Charge transfer with three strictly correlated electrons on 7 sites of a simple cubic lattice

A finite lattice model has three electrons, at most one per site. The sites are A (1,1,0), B (2,1,0), C (1,0,1), D (1,1,1), E (0,2,1), F (1,2,1), G (0,2,2). The Coulomb pair energy 120/r is rounded to w = 120, 85, 69, 60, 54, 49, 40 at squared distances r² = 1, 2, 3, 4, 5, 6, 9. For 0 ≤ x ≤ 0.5 the mean occupations are ρ = A 0.5, B 0.1 + x, C 0.2 + x, D 1 − x, E 0.5 − x, F 0.7 − x, G x. A plan is a mixture of configurations (lists of occupied sites) with these means, and V(x) is the least mean repulsion of any plan.

The pair energies are
    B  C   D  E   F   G
A 120 85 120 69  85  49
B     69  85 49  69  40
C        120 54  60  49
D            85 120  69
E               120 120
F                    85

Lower bounds. For a potential u on the sites, let c be the least of repulsion minus summed u over the 35 configurations. Averaging over a plan gives V(x) ≥ c + Σ u_i ρ_i(x), a line of slope u_B + u_C + u_G − u_D − u_E − u_F. Each u below is optimal at the stated x, and a configuration that attains c is in brackets.
1. At x = 0, u = (55, 0, 30, 125, 55, 106, 4) has c = 230 − 191 = 39 (ACF) and Σuρ = 260.2 − 252x, so V ≥ 299.2 − 252x.
2. At x = 0.5, u = (131, 91, 80, 131, 25, 47, 0) has c = 274 − 302 = −28 (ABC) and Σuρ = 267 − 32x, so V ≥ 239 − 32x.
3. Lines 1 and 2 cross at x ≈ 0.27, where u = (98, 54, 80, 168, 25, 80, 0) has c = 230 − 258 = −28 (ACF) and Σuρ = 306.9 − 139x, so V ≥ 278.9 − 139x.
4. Lines 1 and 3 cross at x ≈ 0.18, where u = (55, 0, 30, 125, 40, 91, 4) has c = 230 − 176 = 54 (ACF) and Σuρ = 242.2 − 222x, so V ≥ 296.2 − 222x.
5. Lines 2 and 3 cross at x ≈ 0.37, where u = (84, 40, 80, 135, 25, 47, 0) has c = 208 − 189 = 19 (ACE) and Σuρ = 242.4 − 87x, so V ≥ 261.4 − 87x.
6. Lines 3 and 4 cross at x ≈ 0.21, where u = (112, 61, 87, 182, 32, 87, 0) has c = 325 − 381 = −56 (ACD) and Σuρ = 338.4 − 153x, so V ≥ 282.4 − 153x.
7. Lines 3 and 5 cross at x ≈ 0.34, where u = (84, 40, 80, 154, 25, 66, 0) has c = 230 − 230 = 0 (ACF) and Σuρ = 274.7 − 125x, so V ≥ 274.7 − 125x.
8. Lines 2 and 5 cross at x ≈ 0.41, where u = (131, 87, 80, 135, 25, 47, 0) has c = 325 − 353 = −28 (ABD) and Σuρ = 270.6 − 40x, so V ≥ 242.6 − 40x.

Upper bounds. At both ends, and wherever the highest line changes, a plan attains it:
x = 0: 0.3 ADF + 0.2 ADE + 0.2 CDF + 0.2 DEF + 0.1 BDE costs 0.3·325 + 0.2·274 + 0.2·300 + 0.2·325 + 0.1·219 = 299.2.
Lines 1 and 4, x = 3/30 = 0.1: 0.2 ADE + 0.2 ADF + 0.2 BDE + 0.2 CDF + 0.1 ACF + 0.1 DFG costs 0.2·274 + 0.2·325 + 0.2·219 + 0.2·300 + 0.1·230 + 0.1·274 = 274.
Lines 4 and 6, x = 13.8/69 = 0.2: 0.3 BDE + 0.2 ACF + 0.2 ADG + 0.2 CDF + 0.1 ADF costs 0.3·219 + 0.2·230 + 0.2·238 + 0.2·300 + 0.1·325 = 251.8.
Lines 6 and 3, x = 3.5/14 = 0.25: 0.25 ACF + 0.25 ADG + 0.25 BDE + 0.15 CDF + 0.05 BCD + 0.05 BDF costs 0.25·230 + 0.25·238 + 0.25·219 + 0.15·300 + 0.05·274 + 0.05·274 = 244.15.
Lines 3 and 7, x = 4.2/14 = 0.3: 0.3 ACF + 0.2 ADG + 0.2 BDE + 0.1 BCD + 0.1 BDG + 0.1 CDF costs 0.3·230 + 0.2·238 + 0.2·219 + 0.1·274 + 0.1·194 + 0.1·300 = 237.2.
Lines 7 and 5, x = 13.3/38 = 0.35: 0.35 ACF + 0.2 BDG + 0.15 ADG + 0.15 BCD + 0.1 BDE + 0.05 CDE costs 0.35·230 + 0.2·194 + 0.15·238 + 0.15·274 + 0.1·219 + 0.05·259 = 230.95.
Lines 5 and 8, x = 18.8/47 = 0.4: 0.3 ACF + 0.2 BCD + 0.2 BDG + 0.1 ACG + 0.1 ADG + 0.1 BDE costs 0.3·230 + 0.2·274 + 0.2·194 + 0.1·183 + 0.1·238 + 0.1·219 = 226.6.
Lines 8 and 2, x = 3.6/8 = 0.45: 0.25 ACF + 0.25 BDG + 0.2 ACG + 0.2 BCD + 0.05 ABD + 0.05 BDE costs 0.25·230 + 0.25·194 + 0.2·183 + 0.2·274 + 0.05·325 + 0.05·219 = 224.6.
x = 0.5: 0.3 BDG + 0.2 ACF + 0.2 ACG + 0.2 BCD + 0.1 ABC costs 0.3·194 + 0.2·230 + 0.2·183 + 0.2·274 + 0.1·274 = 223.
Mixing neighbouring plans attains it in between, so V is exact throughout. Its greatest sag below its end-to-end chord is 16.95, and relative to that the largest gap was 63% with 2 lines, 14% with 3, 11% with 4, 3.4% with 5, 3.0% with 6 and 2.0% with 7.

At a kink two potentials are optimal, so their difference stops a combination of counts n from fluctuating:
x | slope | in every optimal plan
0.1 | −252 → −222 | n(EF) = 1
0.2 | −222 → −153 | 4n(B) − 61n(FG) − 65n(E) = −61, and also n(BFG) = 1
0.25 | −153 → −139 | n(G) − n(AD) = −1
0.3 | −139 → −125 | n(CEG) = 1
0.35 | −125 → −87 | n(DF) = 1
0.4 | −87 → −40 | n(AB) = 1
0.45 | −40 → −32 | n(B) − n(D) = 0
For any bias b between −222 and −153, V(x) − bx is least at x = 0.2.